Error bounds on the valence population of H in quartet TiH

TiH has a bond of 1.75 Å, with z pointing from Ti to H. Ĥ is the Coulomb Hamiltonian of 5 electrons (18 more are frozen) in 7 orbitals: 6σ² 7σ¹ 3π² of Hartree–Fock (ROHF) in def2-TZVP, and the 3 virtual combinations closest to the MINAO space. Its rounded integrals define a finite-basis problem, not the continuum one. Energies are in mEh, with totals counted from E(ROHF) = −848.934 Eh. The spin-averaged Fock levels are 6σ −363 (74% on H), 7σ −86 (89% on Ti), 3π −61 (100% on Ti), 1δ 182 (100% on Ti) and 8σ 281 (89% on Ti). Percentages are uncertified weights of orbitals on atoms and, below, of vectors in excitations i → a of the ROHF determinant (only the largest are listed).

ψ is the lowest of 60 ⁴A₂ states (in C₂v), and A is the valence population of H, the number of electrons in its atomic orbital. Operators are projected on these states. Atomic orbitals are the valence MINAO functions, projected on the active orbitals and Löwdin-orthogonalized. Enclose ⟨A⟩ in ψ from the means E, a and standard deviations σ, Δ of Ĥ, A in trial states φ: Ritz vectors in the Hartree–Fock determinant's Krylov spaces. A sharp floor under the second level may be used. Bounds are rounded outwards. Widths are taken from the printed bounds; other table entries, intermediate steps and diagnostics use unrounded values.

As an exception, ratios quoted in the text come from the printed numbers. Bounds on sin θ are rounded up, and the worst-case cos θ down.

The one-electron matrix of A has the rounded eigenvalues 0 (×6), 1. Filling the unrounded ones from either end with 4 up spins and 1 down spin gives A₋ = 0 ≤ A ≤ A₊ = 2. Shell by shell, ROHF gives 2×0.7635 (6σ) + 0.1241 (7σ) ≈ 1.651. The determinant's Δ² = 2×0.293² (6σ → 8σ) + 0.308² (6σ → 7σ) + 0.118² (7σ → 8σ) ≈ 0.530², and its σ² = 46.8² is 57% 6σ² → 8σ², 21% 3π² → 1δ² and 11% 6σ² → 7σ 8σ. The second ⁴A₂ level (67% 3π² → 1δ²), rounded down, is β = 29. A verified Cholesky factorization of Ĥ − β plus a rank-one term proves that only ψ lies below it (this step needs the whole matrix, and is not timed below).

Write ψ = φ cos θ + χ sin θ, with χ ⊥ φ. Any admixture of levels above β adds to the spread of φ's energy, so (Temple, Eckart) tan θ ≤ σ/(β − E), which for Krylov 2 is 28.03/(29 + 2.8): at worst, sin θ = 0.662 and cos θ = 0.7495. If B ⪰ 0 has mean b in φ, Cauchy–Schwarz gives ⟨B⟩ ≥ ⟨ψ|B|φ⟩²/b ≥ (b cos θ − Δ sin θ)²/b for a positive bracket (Weinhold). Here a = 1.648 and Δ = 0.5113. For B = A the bracket is 1.648×0.7495 − 0.5113×0.662 = 0.897, so ⟨A⟩ ≥ 0.897²/1.648 ≈ 0.48. For B = 2 − A the bracket is 0.352×0.7495 − 0.5113×0.662 = −0.075, which adds nothing to A₊.

The same steps for each trial state, with the milliseconds taken to find it, give:
φ | dimension | ms | E | σ | a | Δ | sin θ ≤ | lower | upper
ROHF | 1 | <0.1 | 0.0 | 46.8 | 1.651 | 0.530 | 0.850 | 0.10 | A₊
Krylov 2 | 2 | 0.2 | −2.8 | 28.0 | 1.648 | 0.511 | 0.662 | 0.48 | A₊
Krylov 4 | 4 | 0.4 | −12.3 | 33.9 | 1.577 | 0.555 | 0.635 | 0.47 | A₊
Krylov 6 | 6 | 0.6 | −16.2 | 7.18 | 1.612 | 0.533 | 0.158 | 1.41 | 1.77
Krylov 8 | 8 | 0.8 | −16.3 | 2.10 | 1.615 | 0.531 | 0.0465 | 1.56 | 1.67
Krylov 12 | 12 | 1 | −16.3 | 0.189 | 1.6147 | 0.531 | 0.00418 | 1.6102 | 1.6192
Krylov 16 | 16 | 1 | −16.3 | 0.00272 | 1.61450 | 0.532 | 6.01×10⁻⁵ | 1.61443 | 1.61457

The ROHF value, 1.651031, is first excluded by Krylov 12, and Krylov 16 proves that correlation in this space lowers ⟨A⟩ by 0.03646 to 0.03661. The net charge on H, 1 − ⟨A⟩, lies in [−0.61457, −0.61443]. The width at Krylov 16 is 0.38% of 0.0365, the distance from ROHF's 1.6510 to the uncertified true 1.6145.

Diagonalization (uncertified) gives E₀ = −16.26 and ⟨A⟩ = 1.614504, and locates the slack. For some of the trial states, the table compares the bound on sin θ that an exact E₀ would allow with the true value, and then shows what the error χ is made of and how much it changes ⟨A⟩:
φ | E − E₀ | Eckart's √((E − E₀)/(β − E₀)) | true sin θ | χ | unsigned cosine of χ and (A − a)φ | linear term, sin 2θ ⟨χ, Aφ⟩ | ⟨A⟩ − a
Krylov 2 | 13 | 0.55 | 0.53 | 98% doubles | 0.030 | −0.014 | −0.033
Krylov 4 | 4.0 | 0.30 | 0.20 | 70% doubles | 0.21 | 0.046 | 0.037
Krylov 6 | 0.11 | 0.049 | 0.020 | 62% triples | 0.10 | 0.0022 | 0.0022
Krylov 8 | 0.011 | 0.016 | 0.0065 | 75% triples | 0.054 | −0.00038 | −0.00038
Krylov 12 | 7.3×10⁻⁵ | 0.0013 | 0.00054 | 54% singles | 0.32 | −0.00018 | −0.00018

At Krylov 4, the bound on sin θ is 3.2 times the truth: it allows for an error only 45.3 above E₀, while the root-mean-square excitation is 173. For Krylov 4, (A − a)φ is 84% singles and χ mainly doubles, and taking the two as parallel overstates the linear term 4.8-fold.

With Krylov 16's sin θ ≤ 6.01×10⁻⁵, other observables are bounded too:
observable | range | ROHF | a | Δ | lower | upper
spin population of H, n↑ − n↓ on that atom for the largest S_z | [−1, 1] | 0.1241 | 0.08307 | 0.480 | 0.08300 | 0.08313
Ti–H spin correlation, the scalar product of the valence spins on the two atoms | [−1.5, 0.5] | −0.0667 | −0.15101 | 0.619 | −0.15109 | −0.15093

Varying Ti–H, with new orbitals, Krylov 16 gives:
Ti–H | β − E | σ | sin θ ≤ | range | a | Δ | lower | upper
1.50 Å | 45 | 0.00235 | 5.21×10⁻⁵ | [0, 2] | 1.50205 | 0.576 | 1.50198 | 1.50211
1.75 Å | 45 | 0.00272 | 6.01×10⁻⁵ | [0, 2] | 1.61450 | 0.532 | 1.61443 | 1.61457
1.90 Å | 46 | 0.00446 | 9.62×10⁻⁵ | [0, 2] | 1.65329 | 0.511 | 1.65318 | 1.65339
2.10 Å | 39 | 0.00646 | 0.000164 | [0, 2] | 1.68669 | 0.490 | 1.68653 | 1.68686

So ⟨A⟩ rises at each step from 1.50 Å to 2.10 Å.